Glauber dynamics of the Ising antiferromagnet in a field on the checkerboard lattice

Every site of the checkerboard lattice (each site has 4 axial bonds and 2 diagonal bonds) has a spin + or −. A configuration's weight has a factor 3/4 per axial bond with equal spins, 3/5 per diagonal bond with equal spins and 2 per +. At rate 1 each site is redrawn given the rest. Bound the generator's least nonzero decay rate Δ, for all large periodic systems whose sides are multiples of 6 cells.

All bounds and ranges are rounded outwards (lower limits down, upper ones up). The percentage width comes from the printed bounds.

Dobrushin's bound. A one-site difference between two coupled copies heals at rate 1. It spreads to a neighbour no faster than its influence, the total variation by which it changes that neighbour's law. So Δ ≥ 1 − Σ influence. Throughout, outside neighbours are treated as independent, even if shared or adjacent, which only adds cases. A site's law, as one neighbour (the partner) changes, with one row for each value of its odds:
other neighbours | odds +:− without the partner | P(+) if the partner is +, − | influence (decimals rounded up)
axial bond (largest only):
axial +++, diagonal ++ | 243:800 | 729/3929, 81/281 | 0.1028
axial +++, diagonal +− | 27:32 | 81/209, 9/17 | 504/3553
axial +++, diagonal −− | 75:32 | 225/353, 25/33 | 0.1202
axial ++−, diagonal ++ | 27:50 | 81/281, 18/43 | 0.1304
axial ++−, diagonal +− | 3:2 | 9/17, 2/3 | 7/51
axial +−−, diagonal ++ | 24:25 | 18/43, 32/57 | 350/2451
axial +−−, diagonal +− | 8:3 | 2/3, 32/41 | 14/123
axial −−−, diagonal ++ | 128:75 | 32/57, 512/737 | 0.1334
diagonal bond (largest only):
axial ++++, diagonal + | 243:640 | 729/3929, 81/209 | 0.2021
axial ++++, diagonal − | 135:128 | 81/209, 225/353 | 0.2499
axial +++−, diagonal + | 27:40 | 81/281, 9/17 | 1152/4777
axial +++−, diagonal − | 15:8 | 9/17, 25/33 | 128/561
axial ++−−, diagonal + | 6:5 | 18/43, 2/3 | 32/129
axial ++−−, diagonal − | 10:3 | 2/3, 50/59 | 32/177
axial +−−−, diagonal + | 32:15 | 32/57, 32/41 | 512/2337
axial −−−−, diagonal + | 512:135 | 512/737, 512/593 | 0.1687
With the largest influences rounded up, 1 − (4·0.1428 + 2·0.2499) is about −0.071, so it fails.

Pairs. Minus the generator is a sum H of projectors hₓ = 1 − (conditional average over site x), which commute unless adjacent, so H² ≥ H + Σ{h,h′} over bonds. Also {h,h′} ≥ −c(h + h′), with c the two sites' maximal correlation given the rest. The largest distinct values:
bond | their odds without each other | joint weights | c²
axial | 24:25, 24:25 | [[576,800], [800,625]] | 280000²/(1376·1425·1376·1425) = 0.02039
diagonal | 135:128, 135:128 | [[18225,28800], [28800,16384]] | 0.06242
So the largest c on each bond equals the largest influence, and this gains nothing on Dobrushin.

The coefficient of h may depend on the other sites, which h leaves alone. An exact check shows {h,h′} + ah + a′h′ ≥ 0 with these a, listed by the site's odds without its partner, for partner +, −:
diagonal bond: 243:640 → 0.294, 0.175; 512:135 → 0.136, 0.339; 2560:243 → 0.067, 0.34; 135:128 → 0.254, 0.246; 160:27 → 0.108, 0.302; 27:40 → 0.247, 0.238; 32:15 → 0.183, 0.314; 15:8 → 0.202, 0.287; 6:5 → 0.22, 0.284; 10:3 → 0.155, 0.296
axial bond: 243:800 → 0.093, 0.106; 3200:243 → 0.037, 0.07; 27:32 → 0.133, 0.15; 75:32 → 0.117, 0.139; 27:50 → 0.12, 0.136; 200:27 → 0.056, 0.107; 128:75 → 0.113, 0.172; 128:27 → 0.074, 0.139; 3:2 → 0.124, 0.16; 25:6 → 0.083, 0.128; 24:25 → 0.125, 0.161; 8:3 → 0.101, 0.155
Over its bonds, a site's a add up, for example, to 2·0.247 + 0.106 + 3·0.12 = 0.96 amid axial +++−, diagonal ++; 0.238 + 0.202 + 0.15 + 3·0.124 = 0.962 amid axial +++−, diagonal +−; 2·0.22 + 2·0.136 + 2·0.125 = 0.962 amid axial ++−−, diagonal ++; 0.284 + 0.155 + 2·0.16 + 2·0.101 = 0.961 amid axial ++−−, diagonal +−; 2·0.183 + 0.113 + 3·0.161 = 0.962 amid axial +−−−, diagonal ++; 0.108 + 0.314 + 0.074 + 3·0.155 = 0.961 amid axial +−−−, diagonal +−; 2·0.287 + 0.139 + 3·0.083 = 0.962 amid axial +++−, diagonal −−. The largest possible sum is 0.962, so Δ ≥ 0.038.

Clusters. A semidefinite program shares the products in H² among the bonds and the connected sets of k sites, so that each set's Σb{h,h′} + Σah is ≥ 0 for every boundary. Then Δ ≥ 1 − Σa, summed over the sets that contain a site.
k | shapes | boundary cases | Δ ≥ (each a constant) | Δ ≥ (each a depends on the neighbours) | unknowns in the latter | seconds
2 | 2 | 133 | fails (≈ −0.071) | 0.0417 | 44 | 0.1
3 | 4 | 2394 | 0.424 | 0.459 | 274 | 11
Without the positive products of non-neighbours, k = 3 gives 0.459.

Upper bound. Δ ≤ ⟨H²⟩/⟨H⟩ for any test function. Take Σεₓuₓ, with u = 1, −1 on +, − and ε having phases in multiples of π/3 whose differences have mean cosine 0 on axial bonds and −1 on diagonal bonds (averaging over the pattern's symmetric images gives every such bond that mean). With dₓ = hₓuₓ, the ratio is 1 + 2Σ_bonds Re(ε*ε′)⟨dd′⟩/Σ_sites |ε|²⟨d²⟩. Each average lies between its extremes over all boundary conditions of a surrounding patch:
patch | ⟨d²⟩ | ⟨dd′⟩ axial | ⟨dd′⟩ diagonal | Δ ≤
10 sites (0.05 s) | 0.703 to 0.903 | 0.075 to 0.117 | 0.144 to 0.207 | 0.682
14 sites (0.08 s) | 0.741 to 0.888 | 0.077 to 0.115 | 0.15 to 0.205 | 0.663
20 sites (2 s) | 0.778 to 0.874 | 0.087 to 0.113 | 0.16 to 0.201 | 0.634
Per cell, the last is 1 + (−4·0.16)/(2·0.874). So 0.459 ≤ Δ ≤ 0.634, a width of 28% of the upper bound.